Weighted clusters for the spin-1/2 Heisenberg model on a modulated kagome lattice, J = (1, 0.8, −1, 1)

Spins 1/2 sit on an infinite kagome lattice with a periodic pattern of couplings. Its 2D cell has nine sites (A1 to A6, B1 to B3), and B3(1,−1) is B3 shifted by (1,−1) cells. Each cell's 18 bonds form four symmetry classes:
class 1, J₁ = 1: A1–A4, A2–A3, A5–A6 (making dimers)
class 2, J₂ = 0.8: A1–B3, A2–B2, A3–B2, A4–B3, A5–B1, A6–B1 (making three-site paths)
class 3, J₃ = −1: A1–B1, A2–B1, A3–B3(1,−1), A4–B2(0,1), A5–B2(−1,1), A6–B3(0,−1) (making three-site paths)
class 4, J₄ = 1: A1–A2, A3–A6(1,0), A4–A5(1,0) (making dimers)
H = Σ J Sᵢ·Sⱼ counts each bond once, with ħ = 1. Bound the ground-state energy per site, e.

Bounds are rounded outwards (lower ones down, upper ones up). Gaps and percentages come from the printed numbers.

Let c₁, c₂, c₃, c₄ be the means of ⟨S·S⟩ over each class. Then e = (1/3)c₁ + (8/15)c₂ − (2/3)c₃ + (1/3)c₄. Adding angular momenta shows −c₃ ≥ −1/4 on a bond, c₄ ≥ −3/4 on a bond, c₁ + c₂ + c₄ ≥ −5/4 on a three-arm star (A1, A2, A4, B3) and c₁ + 2c₂ ≥ −3/4 on a triangle (A1, A4, B3). Multiplying by 2/3, 0.2, 2/15 and 0.2 and summing gives e ≥ −0.6334.

Any state bounds e from above. These repeat a unit along the given cell vectors, perhaps with commuting or disjoint gates on top, so that interval arithmetic can evaluate them on the infinite lattice.
optimized unit | repeated by | e ≤
nine unentangled spins | (1,0) (0,1) | −0.235 + 10⁻⁶
nine spins with 18 commuting gates exp(−iθSᶻSᶻ), one a bond, in local axes | (1,0) (0,1) | −0.3282
three 9-site clusters | (1,0) (1,−3) | −0.3636
three 9-site clusters joined by nine 3-site gates | (1,0) (1,−3) | −0.3671

For Anderson's cluster bound, spread one cell's total couplings, 3 for c₁, 4.8 for c₂, −6 for c₃ and 3 for c₄, over the matching terms in a cluster, to make an operator W. Averaged over its symmetry copies, ⟨W⟩ = 9e in the ground state, so e ≥ λ/9 for its lowest eigenvalue λ. The weights can be tuned, and other terms added with weights that cancel over equivalent places, since neither changes that average. These are six of 47 clusters tried with tuned weights, each the best trade-off of bound and simplicity in its size range, except V, picked as a weaker contrast:
I, B1 with two of its four neighbours and four further sites: B1, A5, A6, B3(0,−1), B2(−1,1), A3(−1,0), A4(−1,0)
II, a triangle with four of its six neighbours and two further sites: A1, A2, B1, B2, B3, A3, A4, A5(1,0), A6(1,0)
III, a triangle with four of its six neighbours and four further sites: A1, A4, B3, A2, A5(1,0), B1, B2(0,1), A3, A6(1,0), B2, B1(1,0)
IV, a hexagon with its six neighbours: A1, A2, A3, A6(1,0), A5(1,0), A4, B2, B3, B1(1,0), B1, B2(0,1), B3(1,−1)
V, a class-4 bond with its five neighbours and six further sites: A1, A2, B1, A3, A4, B2, B3, A5(1,0), A6(1,0), B2(0,1), B3(1,−1), A6(0,1), A5(1,−1)
VI, a triangle with four of its six neighbours and seven further sites: A1, A2, B1, A3, A4, A5(1,0), A6(1,0), B1(1,0), B2, B3, B2(0,1), B3(1,−1), A4(0,−1), A3(−1,1)

The table has certified lower bounds on e, with the number of free weights in brackets. The gap is from a row's best bound to the best trial state's energy, relative to that energy's magnitude, 0.3671.
cluster | sites | bonds by class | equal weights | tuned weights | added pair terms | added four-site terms | gap | seconds
I | 7 | 1+2+4+2 | −0.4038 | −0.4028 (1) | none free | none free | 9.7% | <0.1
II | 9 | 3+4+2+3 | −0.4883 | −0.3952 (3) | −0.3931 (8) | −0.3863 (53) | 5.2% | 0.3
III | 11 | 3+6+4+3 | −0.4088 | −0.3868 (5) | −0.3854 (16) | not run | 5.0% | 0.2
IV | 12 | 3+6+6+3 | −0.3839 | none free | none free | none free | 4.6% | <0.1
V | 13 | 3+4+8+3 | −0.4486 | −0.3906 (6) | −0.3886 (17) | not run | 5.9% | 3
VI | 14 | 3+6+8+3 | −0.4090 | −0.3838 (7) | −0.3838 (23) | not run | 4.5% | 2
On VI, tuned weights close 60% of the gap from −0.4090 and added pair terms none. The 12 sites of IV beat the 13 of V by 0.0047.

Number the sites of IV from 1 to 12. Equal weights put 1 for c₁ on 1–6, 2–3, 4–5; 0.8 for c₂ on 1–8, 2–7, 3–7, 4–9, 5–9, 6–8; −1 for c₃ on 1–10, 2–10, 3–12, 4–12, 5–11, 6–11; 1 for c₄ on 1–2, 3–4, 5–6. For total Sᶻ = 0, 1, 2, 3, 4, W's lowest levels are −3.4546, −3.4546, −3.3942, −3.1596, −2.2842, and no other sector goes below the least of them. Interval Cholesky factorization proves W ≥ −3.4547, so e ≥ −0.3839.

The best lower bound is the table's entry for VI with tuned weights, whose certificate isn't printed. So −0.3838 ≤ e ≤ −0.3671, which is 0.1321 to 0.1488 below the unentangled state's −0.235. Diagonalizing 18 sites with periods (1,0) (1,−2) gives an uncertified −0.3792.
uncertified mean | optimum of cluster VI | best trial state | difference × coefficient in e
c₁ | −0.1723 | −0.1847 | −0.0041
c₂ | −0.2584 | −0.2160 | 0.0226
c₃ | 0.0732 | 0.0267 | 0.0310
c₄ | −0.4192 | −0.5177 | −0.0328
The last column adds up to 0.0167, which is cluster VI's gap.

Reusing cluster IV, without added terms, at other values of J₃ gives these bounds, beside its uncertified means:
J₃ | e ≥ | c₁ | c₂ | c₃ | c₄
−1.75 | −0.4462 | −0.51 | −0.11 | 0.18 | −0.01
−1.5 | −0.4182 | −0.46 | −0.13 | 0.15 | −0.14
−1.25 | −0.3978 | −0.28 | −0.21 | 0.10 | −0.33
−0.75 | −0.3737 | −0.16 | −0.25 | 0.05 | −0.48
−0.5 | −0.3663 | −0.15 | −0.24 | 0.04 | −0.52
0 | −0.3594 | −0.15 | −0.24 | −0.001 | −0.56
Used as a trial state at another J₃, the original ground state has energy e + ((2/3)c₃)(J₃ + 1), which can't be below that row's bound. Since e ≤ −0.3671, J₃ = 0 gives c₃ ≥ (−0.3594 + 0.3671)/(2/3) ≥ 0.011 and J₃ = −1.5 gives c₃ ≤ (−0.4182 + 0.3671)/(−1/3) ≤ 0.154.